Local energies of the bond-alternating XXZ chain

Each cell n ∈ ℤ has two spins ½, with Pauli matrices (Xₙ, Yₙ, Zₙ) and (X′ₙ, Y′ₙ, Z′ₙ), and

H = Σₙ [XₙX′ₙ + YₙY′ₙ + ZₙZ′ₙ + X′ₙXₙ₊₁ + Y′ₙYₙ₊₁ + 0.5 Z′ₙZₙ₊₁].

Bound the ground-state energy per cell, e, by Barta's inequality with Jastrow functions.

Bounds are rounded outwards (lower ones down, upper ones and ⟨H⟩ up), but a fraction's decimal after ≈ is rounded to the nearest. Gaps come from the printed bounds.

Turning sites 1, 2, 3, 4, … by π about z leaves no positive off-diagonal element. The ground state is then nonnegative, so for any ψ > 0, e is an average of the local energy Hψ/ψ per cell over configurations, and at least its minimum. A pattern lists the sites in the order 1, 1′, 2, … and repeats.

For ψ = 1 the local energy is 1.5 on ↑↑, −5.5 on ↑↓, −2 on ↑↑↑↓, −1.5 on ↑↑↓↓, −19/6 on ↑↑↑↓↑↓ and −3.5 on ↑↓↑↓↓↑, and a search of all patterns finds nothing lower than −5.5.

For ψ = Πₙ u^((1/2) ZₙZ′ₙ) v^((1/2) Z′ₙZₙ₊₁), lowering Zₙ and raising Z′ₙ multiplies ψ by v^(−Z′ₙ₋₁ + Zₙ₊₁); lowering Z′ₙ and raising Zₙ₊₁, by u^(−Zₙ + Z′ₙ₊₁) (with the values before the move).

pattern | local energy | at u = 5/7, v = 4/5
↑↑ | 1.5 | 1.5000
↑↓ | −1.5 − 2(v² + u²) | −3.8004
↑↑↑↓ | −2 | −2.0000
↑↑↓↓ | 0.5 − 2u⁻² | −3.4200
↑↓↓↑ | −0.5 − 2v⁻² | −3.6250
↑↓↑↓↓↑ | −13/6 − (2/3)(v⁻² + u²) | −3.5485

Each piece of the local energy depends on at most four consecutive spins, so a configuration is a path through overlapping words, and the lowest is a cycle. The table shows a few, including the lowest from a search of them all, the pattern ↑↓, so e ≥ −9311/2450 ≈ −3.8004.

A matrix-product state of bond dimension 32 gives e ≤ −3.354. Each row below optimizes one factor for every product of z components of its type and of even degree. Distances count places in the order above. The factors printed above were simplified, so a row of the same type can do better. A gap is the distance to −3.354 as a fraction of |e| ≈ 3.354.

products | factors | e ≥ | gap | some lowest patterns | ⟨H⟩ in ψ | time
pairs, distance ≤ 1 | 2 | −3.702 | 10% | ↓↑, ↑↑↓↓, ↑↓↓↑ | −2.829 | 0.01 s
pairs, distance ≤ 2 | 4 | −3.702 | 10% | ↑↓, ↓↑, ↑↑↓↓ | −2.395 | 0.01 s
pairs, distance ≤ 3 | 6 | −3.478 | 3.7% | ↑↓, ↓↑, ↑↑↓↓ | −3.136 | 0.03 s
pairs, distance ≤ 4 | 8 | −3.475 | 3.6% | ↑↓, ↓↑, ↑↑↓↓ | −3.108 | 0.05 s
pairs, distance ≤ 5 | 10 | −3.453 | 3.0% | ↑↓, ↓↑, ↑↑↓↓ | −3.124 | 0.1 s
pairs, distance ≤ 6 | 12 | −3.453 | 3.0% | ↑↓, ↓↑, ↑↑↓↓ | not computed | 0.4 s
degree ≤ 4, distance ≤ 3 | 8 | −3.475 | 3.6% | ↑↓, ↓↑, ↑↓↓↑ | −2.622 | 0.06 s
degree ≤ 4, distance ≤ 4 | 16 | −3.475 | 3.6% | ↑↓, ↓↑, ↑↑↓↑↓↓ | −2.571 | 0.2 s

So local energies and that state give −3.453 ≤ e ≤ −3.354. The lower bound comes from the optimized factors of the row “pairs, distance ≤ 5”, by a separate certificate that is not printed. For comparison, locally translation-invariant density matrices on eight spins give e ≥ −3.407 (1 s), a gap of 0.053, which is 1.9 times narrower than the 0.099 of local energies. Altogether, with those density matrices, −3.407 ≤ e ≤ −3.354.